Anharmonic zero-point energy of FCdBr

In dimensionless normal coordinates q ∈ ℝ⁴, without rotational and Coriolis terms, model FCdBr by H = Σωᵢ(pᵢ² + qᵢ²)/2 + V₃ + V₄ + 0.08Σqᵢ⁶, with pᵢ = −i∂ᵢ. In cm⁻¹, ω₁ = 583 (Cd–F stretch), ω₂ = 254 (Cd–Br stretch), ω₃ = 99 (bend) and ω₄ = 99 (bend), and

V₃ = −29q₁³ − 10q₁²q₂ + 4.8q₁q₂² + 39(q₁q₃² + q₁q₄²) − 8.5q₂³ + 3.2(q₂q₃² + q₂q₄²),
V₄ = 2q₁⁴ + 0.26q₁²q₂² − 7.5(q₁²q₃² + q₁²q₄²) + 0.41q₂⁴ − 0.17(q₂²q₃² + q₂²q₄²) + 1.7(q₃⁴ + q₄⁴) + 3.3q₃²q₄².

These are the leading terms, rounded, of a fit to B3LYP/def2-TZVPP gradients, and the sextic wall is added by hand. Bound the lowest eigenvalue E. All claims are about this model, not about experiment.

Bounds, including any figure marked "at least", are rounded outwards (lower ones down, upper ones up), and the threshold for t is rounded up. Widths and percentages come from the printed numbers.

The wall is needed. Without it, the potential along q = t(−1, 0, 1, 0) is 341t² − 10t³ − 3.8t⁴, negative beyond t = 8.25, so a wave packet moved out there has arbitrarily low energy.

The harmonic ground state has energy 517.5, plus ¾(2 + 0.41 + 3.4) + ¼(0.26 − 15 − 0.34 + 3.3) = 1.4125 from V₄ and 0.6 from the wall. So E ≤ 519.5125. At second order, V₃'s mean slopes lower this by 2.1²/1166 + 14.55²/508 = 0.4205, and its three-quantum states by 1.4397 (0.4869 from q₁q₃²). The result, 517.6523, is no bound.

For polynomials Wᵢ(q), ‖(∂ᵢ + Wᵢ)ψ‖² ≥ 0 says that pᵢ² ≥ ∂ᵢWᵢ − Wᵢ². So E ≥ L if the potential plus Σωᵢ(∂ᵢWᵢ − Wᵢ²)/2 − L is a sum of squares. A semidefinite program finds W and Gram matrices of sizes 16, 8, 8 and 3, which are then made exact and checked. The slack is the distance from L to the best upper bound, 517.604, relative to the 1.91 by which the harmonic state lies above that.

terms in Wᵢ | coefficients | L | slack | time
linear | 8 | 343.6 | 9110% | 200 ms
linear, and qᵢ², qᵢ³ | 14 | 459.4 | 3050% | 100 ms
any quadratic (without qᵢ³) | 22 | 479.9 | 1970% | 100 ms
cubic in qᵢ and one other mode | 42 | 517.25 | 19% | 200 ms
any cubic | 48 | 517.27 | 17% | 200 ms

Ritz's method gives E ≤ 519.03 with up to 2 quanta (15 states), 517.614 with up to 4 quanta (70 states), 517.606 with up to 6 quanta (210 states) and 517.604 with up to 14 quanta (3060 states).

The last certificate's largest terms are

W₁ ≈ 0.9978q₁ − 0.0495q₁² + 0.0471q₃² + 0.0471q₄² − 0.0279
W₂ ≈ 1.0028q₂ − 0.0458 − 0.0332q₂² + 0.0092q₁q₂ + 0.0083q₃²
W₃ ≈ 1.0057q₃ + 0.1172q₁q₃ − 0.024q₁²q₃ + 0.0124q₃³ + 0.0103q₂q₃
W₄ ≈ 1.0057q₄ + 0.1172q₁q₄ − 0.024q₁²q₄ + 0.0124q₄³ + 0.0103q₂q₄

To first order, 39q₁q₃² calls for 2·39/781 = 0.10 as the coefficient of q₁q₃ in W₃; the optimum has 0.12. The dual program is a relaxation: it minimizes the energy over moments of q that obey just these inequalities. The next table gives the fall in L when one Wᵢ alone is kept linear, and uncertified moments for linear W / cubic W / the best Ritz state.

mode | loss | ⟨q⟩ | ⟨q²⟩ | ⟨q⁴⟩
1 (583) | 88 | −0.121 / 0.004 / 0.004 | 0.843 / 0.508 / 0.506 | 16.88 / 0.78 / 0.77
2 (254) | 7.6 | 0.031 / 0.057 / 0.057 | 0.535 / 0.504 / 0.503 | 4.57 / 0.76 / 0.76
3 (99) | 0.41 | 0 | 0.979 / 0.494 / 0.492 | 22.96 / 0.76 / 0.72
4 (99) | 0.41 | 0 | 0.979 / 0.494 / 0.492 | 22.96 / 0.76 / 0.72

Of the first row's slack, the second row (one-mode terms) removes 67%, and the fourth (those and pairs of modes) 99.80%. For this model of FCdBr, 517.27 ≤ E ≤ 517.604, a width of 0.065% of E. The harmonic value 517.5 is not excluded, and the second-order one is too high by at least 0.048. With the wall raised from 0.08, the same methods give [518.02, 518.76] (width 0.74) at 0.24 and [520.4, 522.5] (width 2.1) at 0.8.

Gaps and ratios use the printed bounds unless stated. Intermediate decimals and uncertified values are each rounded from full precision. The final lower bound is the row 'any cubic', and needs its whole certificate, not just the terms printed.